12 + 6 unequal charges on the sphere S² with the Gaussian core exp(−3r²)

18 classical particles lie on the unit sphere in ℝ³: 12 of kind A with charge q = 1 and 6 of kind B with charge q = 10. A pair at chord distance r has the energy qq′ times exp(−3r²). Enclose the lowest total energy E₀.

Bounds are rounded outwards (lower ones down, upper ones up). Unless stated otherwise, gaps come from the printed bounds.

With t = x·y = 1 − r²/2, two unit charges have f(t) = exp(6t − 6). The zonal polynomials of S² are P₁ = t, P₂ = (3t² − 1)/2, P₃ = (5t³ − 3t)/2, P₄ = (35t⁴ − 30t² + 3)/8, … By the addition theorem, Σ_ij z_i z_j P_k(t_ij) ≥ 0 for any weights z.

First take z = q. Then any h = Σ c_k P_k ≤ f with c₁, c₂, … ≥ 0 gives E₀ ≥ [5184c₀ − 612h(1)]/2, as Σq = 72 and Σq² = 612. That is the Delsarte–Yudin problem for M = 144/17 ≈ 8.471 equal particles. If their low multipoles vanished, a particle's partners would have Σ t^j = M⟨t^j⟩ − 1, with the uniform average ⟨t^j⟩, that is −1, 1.8235, −1, 0.6941, … The best h of degree m touches f at the nodes t of their Gauss or Radau rule, with weights w, and proves 306 Σ w f. The table uses the unrounded t and w.
m | t (w) | f(t) | lower bound
1 | −0.134 (7.47) | 0.001110 | 2.5
2 | −1 (1.73), 0.127 (5.74) | 6.144×10⁻⁶, 0.005320 | 9.3
3 | −0.708 (3.04), 0.260 (4.43) | 3.550×10⁻⁵, 0.01182 | 16.0

A single h touches f at the same t for all pairs, whatever their charges. Instead give pairs of the kinds a and b their own h_ab = c_ab + Σ G_k[a, b] P_k ≤ f. If the matrices G_k are positive semidefinite, each multipole term T_k = ½ Σ_ij q_i q_j G_k[a_i, a_j] P_k(t_ij) is nonnegative, and E is a constant plus Σ_pairs qq′(f − h_ab) + Σ T_k. A certificate of degree 4, checked in interval arithmetic, is
h_AA = 0.054836 + 0.19366 P₁ + 0.21972 P₂ + 0.19464 P₃ + 0.11375 P₄
h_AB = 0.041806 + 0.1003 P₁ + 0.10015 P₂ + 0.0602 P₃ + 0.01855 P₄
h_BB = 0.022903 + 0.05195 P₁ + 0.04565 P₂ + 0.02032 P₃ + 0.00303 P₄
The G_k pass an exact positivity test, with determinants 5.5×10⁻⁷, 2.0×10⁻⁷, 0.00033, 5.6×10⁻⁷. The constant is qq′c_ab for each pair, less ½q² Σ_k G_k[a, a] for each particle:
E₀ ≥ 66 × 0.054836 + 720 × 0.041806 + 1500 × 0.022903 − 6 × 0.72177 − 300 × 0.12095 = 27.458376.

Semidefinite programs give the best certificates. The middle columns are the dual optimum's nearest shell with at least 0.05 partners, as t (partners), and are uncertified.
degree | A around A | A around B | B around B | lower bound | seconds
1 | 0.061 (11) | −0.056 (12) | −0.173 (5) | 2.8 | 0.05
2 | 0.412 (9.64) | 0.239 (8.49) | 0.071 (4.02) | 11.5 | 0.07
4 | 0.775 (6.2) | 0.411 (5.34) | 0.212 (3.18) | 27.46 | 0.1
5 | 0.812 (5.33) | 0.423 (5.09) | 0.212 (3.23) | 28.61 | 0.1
7 | 0.869 (4.17) | 0.415 (4.11) | 0.239 (3.26) | 30.101 | 0.2
12 | 0.998 (0.52) | 0.412 (4.02) | 0.241 (3.26) | 30.199 | 0.4
20 | 1 (0.4) | 0.412 (4.01) | 0.242 (3.26) | 30.200 | 0.8

The best of 800 numerical descents has its nearest pairs in these ranges (up to four in a row).
pairs | t (partners) | energy of all such pairs
A around A | 1 to 0.67 (4.17), 0.56 (0.33), 0.48 to 0.45 (1.17), 0.38 (0.67) | 10.851
A around B | 0.5 to 0.45 (4), 0.24 to 0.19 (0.67), 0.1 to 0.08 (0.67), −0.02 (0.33) | 11.010
B around B | 0.25 to 0.22 (3), −0.52 (0.33), −0.6 (0.33), −0.74 (0.67) | 9.023
So 30.200 ≤ E₀ ≤ 30.884. Relative to the upper bound, the gap is 48% with a single h of degree 3, and with matrices 91% at degree 1, 63% at 2, 11% at 4, 7.4% at 5, 2.5% at 7, 2.2% at 12 and 2.2% at 20.

From unrounded values, the last gap comes from f − h on AB pairs (30%), f − h on AA pairs (17%), T₇ (14%), f − h on BB pairs (9%) and other terms, each no larger (30% in all). In the degree-20 certificate, the top eigenvectors of G₁, G₂, …, times the charges, weight a B 4.99, 4.44, 3.24, 1.46, −0.41, −1.79, −1.72 times as much as an A, against the charge ratio 10.